Squares of spin sums for a Heisenberg magnet on a graph of seven sites and eleven bonds

Site i has spin sᵢ and spin vector Sᵢ (ħ = 1). Enclose the lowest eigenvalue E₀ of
  (a) H = 5S₁·S₂ + 5S₁·S₃ + 3S₂·S₄ + 3S₂·S₅ + 3S₃·S₄ + 3S₃·S₅ + 2S₄·S₆ + 2S₄·S₇ + 2S₅·S₆ + 2S₅·S₇ + 2S₆·S₇, with all spins 7/2
  (b) H = S₁·S₂ + S₁·S₃ + S₂·S₄ + S₂·S₅ + S₃·S₄ + S₃·S₅ + S₄·S₆ + S₄·S₇ + S₅·S₆ + S₅·S₇ + S₆·S₇, with all spins 5/2

Bounds are rounded outwards (lower ones down, upper ones up). Percentages come from the rounded numbers as printed.

(a) Each Sᵢ² is a number, so any diagonal may be added to the matrix of couplings. The diagonal (10, 11, 11, 10, 10, 2, 2) makes it positive semidefinite:
  2H + 10S₁² + 11S₂² + 11S₃² + 10S₄² + 10S₅² + 2S₆² + 2S₇² = (5/2)(2S₁ + S₂ + S₃)² + 2(S₄ + S₅ + S₆ + S₇)² + (1/8)(3S₂ + 3S₃ + 8S₄ − 2S₅)² + (15/8)(S₂ + S₃ + 2S₅)² + (11/2)(S₂ − S₃)².
So E₀ ≥ −[10·(63/4) + 11·(63/4) + 11·(63/4) + 10·(63/4) + 10·(63/4) + 2·(63/4) + 2·(63/4)]/2 = −441. Not every square can vanish:
  (2S₁ + S₂ + S₃)² ≥ 7. With A = S₁ and B = S₂ + S₃ it equals 2(A + B)² + 2A² − B², which is least when A + B, A and B have the spins 5/2, 7/2 and 6.
  (S₂ + S₃ + 2S₅)² ≥ 7. With A = S₂ + S₃ and B = S₅ it equals 2(A + B)² − A² + 2B², which is least when the spins are 5/2, 6 and 7/2.
  (S₂ − S₃)² ≥ 7. With A = S₂ and B = S₃ it equals −(A + B)² + 2A² + 2B², which is least when the spins are 7, 7/2 and 7/2.
This adds [(5/2)·7 + (15/8)·7 + (11/2)·7]/2, and E₀ ≥ −6503/16 = −406.4375.

For an upper bound, take coherent spins in a plane, with sites 1 to 7 at 0°, 180°, 180°, 0°, 0°, 180°, 180°. Each bond gives its coupling times sᵢsⱼ times a cosine. Leaving out any zeros, ⟨H⟩ = (245/4)·(−1) + (245/4)·(−1) + (147/4)·(−1) + (147/4)·(−1) + (147/4)·(−1) + (147/4)·(−1) + (49/2)·(−1) + (49/2)·(−1) + (49/2)·(−1) + (49/2)·(−1) + 49/2 = −343. For classical vectors of lengths sᵢ the same identity gives H ≥ −343, so this is a classical ground state.

To do better, take the state with
  S₁ + S₄ + S₅ (spin 21/2) and S₂ + S₃ + S₆ + S₇ (spin 14) coupled to spin 7/2 up, with scalar product −315/2 and ⟨S₁ᶻ⟩ = ⟨S₄ᶻ⟩ = ⟨S₅ᶻ⟩ = −49/18, ⟨S₂ᶻ⟩ = ⟨S₃ᶻ⟩ = ⟨S₆ᶻ⟩ = ⟨S₇ᶻ⟩ = 35/12
In a group of sites at its largest spin p, Sᵢ acts as sᵢ/p times the group's spin, and an inner bond gives sᵢsⱼ. The moments follow from a rule: if spins p and q are coupled to total spin S with Sᶻ = S, the first has the mean z component [S(S+1) + p(p+1) − q(q+1)]/(2S + 2). This gives ⟨H⟩ = 5·(−105/8) + 5·(−105/8) + 3·(−105/8) + 3·(−105/8) + 3·(−105/8) + 3·(−105/8) + 2·(−105/8) + 2·(−105/8) + 2·(−105/8) + 2·(−105/8) + 2·(49/4) = −1477/4 = −369.25.

Hence −406.4375 ≤ E₀ ≤ −369.25, a gap of 10% of the trial energy's depth below the spectrum's mean (at 0).

(b) The diagonal (2, 3, 3, 4, 4, 1, 1) makes the couplings positive semidefinite:
  2H + 2S₁² + 3S₂² + 3S₃² + 4S₄² + 4S₅² + S₆² + S₇² = (1/2)(2S₁ + S₂ + S₃)² + (S₄ + S₅ + S₆ + S₇)² + (1/3)(S₂ + S₃ + 3S₄ − S₅)² + (2/3)(S₂ + S₃ + 2S₅)² + (3/2)(S₂ − S₃)².
So E₀ ≥ −[2·(35/4) + 3·(35/4) + 3·(35/4) + 4·(35/4) + 4·(35/4) + 35/4 + 35/4]/2 = −315/4 = −78.75. Also
  (2S₁ + S₂ + S₃)² ≥ 5. With A = S₁ and B = S₂ + S₃ it equals 2(A + B)² + 2A² − B², which is least when the spins are 3/2, 5/2 and 4.
  (S₂ + S₃ + 2S₅)² ≥ 5. With A = S₂ + S₃ and B = S₅ it equals 2(A + B)² − A² + 2B², which is least when the spins are 3/2, 4 and 5/2.
  (S₂ − S₃)² ≥ 5. With A = S₂ and B = S₃ it equals −(A + B)² + 2A² + 2B², which is least when the spins are 5, 5/2 and 5/2.
This adds [(1/2)·5 + (2/3)·5 + (3/2)·5]/2, and E₀ ≥ −865/12 ≥ −72.0834.

For an upper bound, take coherent spins in a plane, with sites 1 to 7 at 0°, 180°, 180°, 0°, 0°, 180°, 180°. Then ⟨H⟩ = (25/4)·(−1) + (25/4)·(−1) + (25/4)·(−1) + (25/4)·(−1) + (25/4)·(−1) + (25/4)·(−1) + (25/4)·(−1) + (25/4)·(−1) + (25/4)·(−1) + (25/4)·(−1) + 25/4 = −225/4 = −56.25. For classical vectors the same identity gives H ≥ −225/4, so this is a classical ground state.

To do better, take the state with
  S₂ + S₃ + S₆ + S₇ (spin 10) and S₁ + S₄ + S₅ (spin 15/2) coupled to spin 5/2 up, with scalar product −165/2 and ⟨S₁ᶻ⟩ = ⟨S₄ᶻ⟩ = ⟨S₅ᶻ⟩ = −25/14, ⟨S₂ᶻ⟩ = ⟨S₃ᶻ⟩ = ⟨S₆ᶻ⟩ = ⟨S₇ᶻ⟩ = 55/28
This gives ⟨H⟩ = −55/8 − 55/8 − 55/8 − 55/8 − 55/8 − 55/8 − 55/8 − 55/8 − 55/8 − 55/8 + 25/4 = −125/2 = −62.5.

Hence −72.0834 ≤ E₀ ≤ −62.5, a gap of 15% of the trial energy's depth below the spectrum's mean (at 0).